A two-dimensional donor with Rashba coupling, in an in-plane Zeeman field

In effective atomic units, H = ½p² + ½(σ_xp_y − σ_yp_x) − 0.1σ_x − 1/r, with Pauli matrices σ. Enclose E, the lowest level with even parity under x → −x combined with σ_x, in the 2D continuum.

Bounds are rounded outwards (lower ones down, upper ones up), and each ε up to which W ≥ 0 is proved is rounded down. Gaps and percentages come from the printed numbers.

Without the attraction, H₀ has the lowest band ½p² − √((½p_y − 0.1)² + (½p_x)²). At its minimum the spin lies along the field, and the energy is E₀ = −0.5²/2 − 0.1 = −0.225. Below, a label (m, spin) stands for its normalized projection on the mirror sector, so that m = 0 with ↑ has the spinor (|↑⟩ + |↓⟩)/√2.

Absorbing the coupling into a matrix gauge field costs at most (0.25 + 0.25)/2, so the diamagnetic inequality gives E ≥ −2 − 0.25 − 0.1 = −2.35. Giving 0.395p² to the attraction puts its lowest level in this sector, n = 1/2, at −2/0.79. Then the band of H₀ − 0.395p² starts at −0.5²/0.42 − 0.1 = −73/105. Together, E ≥ −3.227. From above, the trial function e^(−λr) with n, m, spin = 1/2, 0, ↑ has ⟨H⟩ = 0.5λ² − 2λ − 0.1, and λ = 2 gives E ≤ −2.1.

To prove E ≥ ε, show that H − ε has no negative eigenvalue. For a share t of the kinetic energy, write H − ε = [t(p² + λ²)/2 − 1/r] + W. The bracket is diagonal in the Sturmians, which are Coulomb functions with the common exponent λ and ⟨1/r⟩ = 1. Its entries are tλn − 1, with n = radial nodes + |m| + ½, so only the first few are negative. If W ≥ 0, then W ≥ WP(PWP)⁻¹PW for any projector P (Aronszajn), and with P on a few Sturmians that leaves a finite matrix. For one function φ, with w = ⟨s, Wφ⟩ on each Sturmian s, the determinant changes sign, so that one negative eigenvalue is lifted, if ⟨φ, Wφ⟩ + Σw²/(tλn − 1) < 0. Sturmians left out of a table have w = 0.

Take t = 0.738, λ = 2.2 and ε = −2.369. Then the band of H₀ − 0.369p² starts at −0.5²/0.524 − 0.1 = −378/655. That is at least ε + tλ²/2 = −0.58304, so W ≥ 0. For the single Sturmian φ with n, m, spin = 1/2, 0, ↑,
  Wφ = [0.2882/r − 0.051 + ½(σ_xp_y − σ_yp_x) − 0.1σ_x]φ.
The table has each operator's element between s and φ at λ = 1. By scaling, w is their sum with the weights −0.051/2.2 ≈ −0.023182, 0.5 and −0.1/2.2 ≈ −0.045455, plus 0.2882 for s = φ.
s (n, m, spin) | overlap | σ_xp_y − σ_yp_x | σ_x | w | tλn − 1 | w²/(tλn − 1)
1/2, 0, ↑ | 1/2 | 0 | 1/2 | 0.2539 | −0.1882 | −0.3425
3/2, 0, ↑ | −1/2 | 0 | −1/2 | 0.03432 | 1.4354 | 8.2e-4
3/2, 1, ↓ | 0 | √2/2 | 0 | 0.3536 | 1.4354 | 0.08711
The last column and ⟨φ, Wφ⟩ = 0.2539 add up to −6.7e-4 < 0. That lifts the bracket's only negative entry, so E ≥ −2.369.

A mixture φ = Σ c·s does better, at t = 0.8, λ = 2 and ε = −2.34. Then the band of H₀ − 0.4p² starts at −0.5²/0.4 − 0.1 = −0.725. That covers ε + tλ²/2 = −0.74. With ⟨X⟩ for ⟨s, Xφ⟩ at λ = 2,
  w = ⟨s, Wφ⟩ = 0.4·n·c + 0.34⟨1⟩ + 0.5⟨σ_xp_y − σ_yp_x⟩ − 0.1⟨σ_x⟩.
s (n, m, spin) | c | ⟨1⟩ | ⟨σ_xp_y − σ_yp_x⟩ | ⟨σ_x⟩ | w | tλn − 1 | w²/(tλn − 1)
1/2, 0, ↑ | 6 | 1.5000 | −0.70711 | 1.5000 | 1.2064 | −0.2 | −7.2770
3/2, 0, ↑ | 0 | −1.5000 | 0 | −1.5000 | −0.36000 | 1.4 | 0.092571
3/2, 1, ↑ | 0 | 0 | 0 | −0.75000 | 0.075000 | 1.4 | 0.00402
3/2, 1, ↓ | −1 | −0.75000 | 4.2426 | 0 | 1.2663 | 1.4 | 1.1454
5/2, 0, ↑ | 0 | 0 | 0.70711 | 0 | 0.35356 | 3 | 0.0417
5/2, 1, ↑ | 0 | 0 | 0 | 0.43301 | −0.043301 | 3 | 6.25e-4
5/2, 1, ↓ | 0 | 0.43301 | 0 | 0 | 0.14722 | 3 | 0.00722
Here Σ cw = 5.972 and the last column sums to −5.985. Their total is negative, so E ≥ −2.34.

Now P takes all Sturmians with n ≤ N. The upper bound is Rayleigh–Ritz's in the same shells, with its own λ, and both are checked in interval arithmetic.
N | functions | λ | t | lower | upper | gap/binding | seconds, given λ
1/2 | 1 | 2.1 | 0.775 | −2.367 | −2.10 | 0.13 | 0.01
3/2 | 4 | 2.1 | 0.768 | −2.33356 | −2.3297 | 0.0018 | 0.01
5/2 | 9 | 2.1 | 0.768 | −2.332905 | −2.332809 | 4.6e-5 | 0.01
9/2 | 25 | 2.1 | 0.76 | −2.332890994 | −2.332890965 | 1.4e-8 | 0.01
The binding energy obeys 2.107890965 ≤ E₀ − E ≤ 2.107890994, and relative gaps use its lower end. The earlier lower bounds fall short of the best upper one by 0.81% (diamagnetic inequality), 42% (shared kinetic energy), 1.7% (one-function projection) and 0.34% (mixture).

Perturbation theory from −2 adds −0.1 at first order, and −0.25 (|m| = 1) at second order. Its total, −2.3500, is below the best lower bound by 0.81% of the binding energy.

At N = 5/2 and λ = 2.1, a small t leaves more Sturmians with tλn < 1, and a large t makes W ≥ 0 fail sooner:
t | 1/(tλ) | W ≥ 0 is proved up to ε = | lower
0.08 | 5.95 | −0.413 | none found
0.2 | 2.38 | −0.698 | −2.33389
0.4 | 1.19 | −1.191 | −2.33307
0.768 | 0.620 | −2.3323 | −2.332905
0.88 | 0.541 | −3.083 | −3.083

The best Ritz function's moments (uncertified), with the first trial's in brackets, are ⟨1/r⟩ ≈ 4.03 (4.00), ⟨r⟩ ≈ 0.494 (0.500), ⟨σ_xp_y − σ_yp_x⟩ ≈ −0.902 (0) and ⟨σ_x⟩ ≈ 0.935 (1.00). The weights of abs(m) = 0, 1 and 2 are 0.9291, 0.0708 and 6.8e-6.

Other levels, bounded the same way:
sector | level | lower | upper | level − E ≥ | ≤
odd mirror parity | 1 | −2.1481 | −2.1480 | 0.1847 | 0.1849

Varying the Zeeman field:
Zeeman field | E₀ | binding at least | at most
0 | −0.125 | 2.1149 | 2.1150
0.05 | −0.175 | 2.1112 | 2.1113
0.1 | −0.225 | 2.1078 | 2.1079
0.2 | −0.325 | 2.1017 | 2.1018
0.4 | −0.525 | 2.0915 | 2.0916